Bounds on the magnetization curve of the mixed-spin (1, 1/2) Heisenberg antiferromagnet on the two-sublattice simple cubic lattice

Spins 1 (A sites) and 1/2 (B sites) sit on the infinite simple cubic lattice. Its 3D cell has two sites (A, B), and B(0,1,0) is B shifted by (0,1,0) cells. Each cell's six bonds are equivalent, with J = 1: A–B, A–B(0,1,0), A–B(0,0,−1), A–B(−1,1,0), A–B(−1,0,−1), A–B(−1,1,−1).
H = Σ J Sᵢ·Sⱼ − h Σ Sᶻᵢ counts each bond once, with ħ = 1. Bound the ground-state energy per site e at every h ≥ 0, and the field h* at which all spins become polarized.

Decimal bounds and ranges are rounded outwards (lower ends down, upper ends up). Gaps come from the rounded bounds.

Let c be the mean of ⟨S·S⟩ over the bonds, and m that of ⟨Sᶻ⟩, which by site letter is m = (1/2)m(A) + (1/2)m(B). Then e = 3c − hm. A piece with total spin T has Tᶻ ≤ T, so any rising line under its levels, plotted against T, is an operator inequality in Tᶻ. Averaged over the piece's symmetry copies, it holds for these means in any state. S₁, S₂, … are a piece's spins as listed, and a sum of spins shares its letter with its quantum number.

The bond B–A has levels −1, 1/2 at T = 1/2, 3/2, so c ≥ max[−1, (3/2)m(A) + (3/2)m(B) − 7/4].
(a) On the six-arm star {B, A, A(0,−1,0), A(0,0,1), A(1,−1,0), A(1,0,1), A(1,−1,1)}, K = S₂+…+S₇ and T = S₁+K give S₁·K = (1/2)T(T+1) − (1/2)K(K+1) − 3/8. Its lowest level for each T is −1, −3/2, −2, −5/2, −3, −7/2, 3 at T = 1/2, 3/2, 5/2, 7/2, 9/2, 11/2, 13/2, and Tᶻ averages to 6m(A) + m(B). So
  6c ≥ max[−7/2, 39m(A) + (13/2)m(B) − 157/4].
(b) On the square {B(0,1,0), B(0,0,−1), A, A(1,0,0)} (opposite corners first), K = S₁+S₂, L = S₃+S₄ and T = K+L give K·L = (1/2)T(T+1) − (1/2)L(L+1) − (1/2)K(K+1). Its lowest level for each T is −2, −3, −1, 2 at T = 0, 1, 2, 3, and Tᶻ averages to 2m(A) + 2m(B). So
  4c ≥ max[−3, 4m(A) + 4m(B) − 5, 6m(A) + 6m(B) − 7].

Minimizing e under these, with c ≤ 1/2, |m(A)| ≤ 1 and |m(B)| ≤ 1/2, gives a broken line:
h | optimal c | optimal m(A), m(B) | e ≥
0 to 6 | −7/12 | 1/6, 1/2 | −7/4 − (1/3)h
6 to 9 | −1/4 | 1/2, 1/2 | −3/4 − (1/2)h
above 9 | 1/2 | 1, 1/2 | 3/2 − (3/4)h
As e is concave in h, and its slope is at least −3/4, only the corners need proof, each by a positive combination of the inequalities:
  h = 0: e = 3c ≥ −7/4
  h = 6: e = 3(c − m(A) − m(B)) ≥ −15/4
  h = 9: e = (3/2)(2c − 3m(A) − 3m(B)) ≥ −21/4

Trial states give upper bounds. In the cone state the spins have azimuth 0° at A, 180° at B in every cell, and one polar angle θ. So e ≤ −(3/2) sin²θ + (3/2) cos²θ − (3/4)h cos θ, which is least at cos θ = (1/8)h, up to 1.
State 1 has A down and the rest up: c = −1/2 and m = −1/4, so e ≤ −3/2 + (1/4)h.
State 2 has B down and the rest up: c = −1/2 and m = 1/4, so e ≤ −3/2 − (1/4)h.
State 3 has all spins up: c = 1/2 and m = 3/4, so e ≤ 3/2 − (3/4)h.

The pieces are added one at a time below. Gaps are relative to 1.500, the size of the trial energy at h = 0. The last column is what the inequalities allow once e is at most the trial energy, before that is rounded.
h | e ≥ from bonds | with (a) | with (b) | e ≤ | gap | m over its saturated value
0 | −3.000 | −1.750 | −1.750 | −1.500 (state 1) | 17% | ≤ 0.50
2 | −3.500 | −2.528 | −2.417 | −2.000 (state 2) | 28% | 0.16 to 0.59
4 | −4.000 | −3.306 | −3.084 | −2.500 (state 2) | 39% | 0.25 to 0.74
6 | −4.500 | −4.084 | −3.750 | −3.187 (cone) | 38% | 0.31 to 0.92
8 | −5.000 | −4.862 | −4.750 | −4.500 (state 3) | 17% | 0.50 to 1.00

Above h = 9 the lower bound equals the polarized state's energy, so h* ≤ 9. The cone is lower than that state up to h = 8. Small tilts εu, with u = −1, 2 on A, B, do better. As Σ(uᵢ − uⱼ)² is 54, they change a cell's energy by ε²/2 times hΣSᵢuᵢ² − ΣJSᵢSⱼ(uᵢ − uⱼ)² = 3h − 27, which is negative for h < 9. So h* = 9 exactly.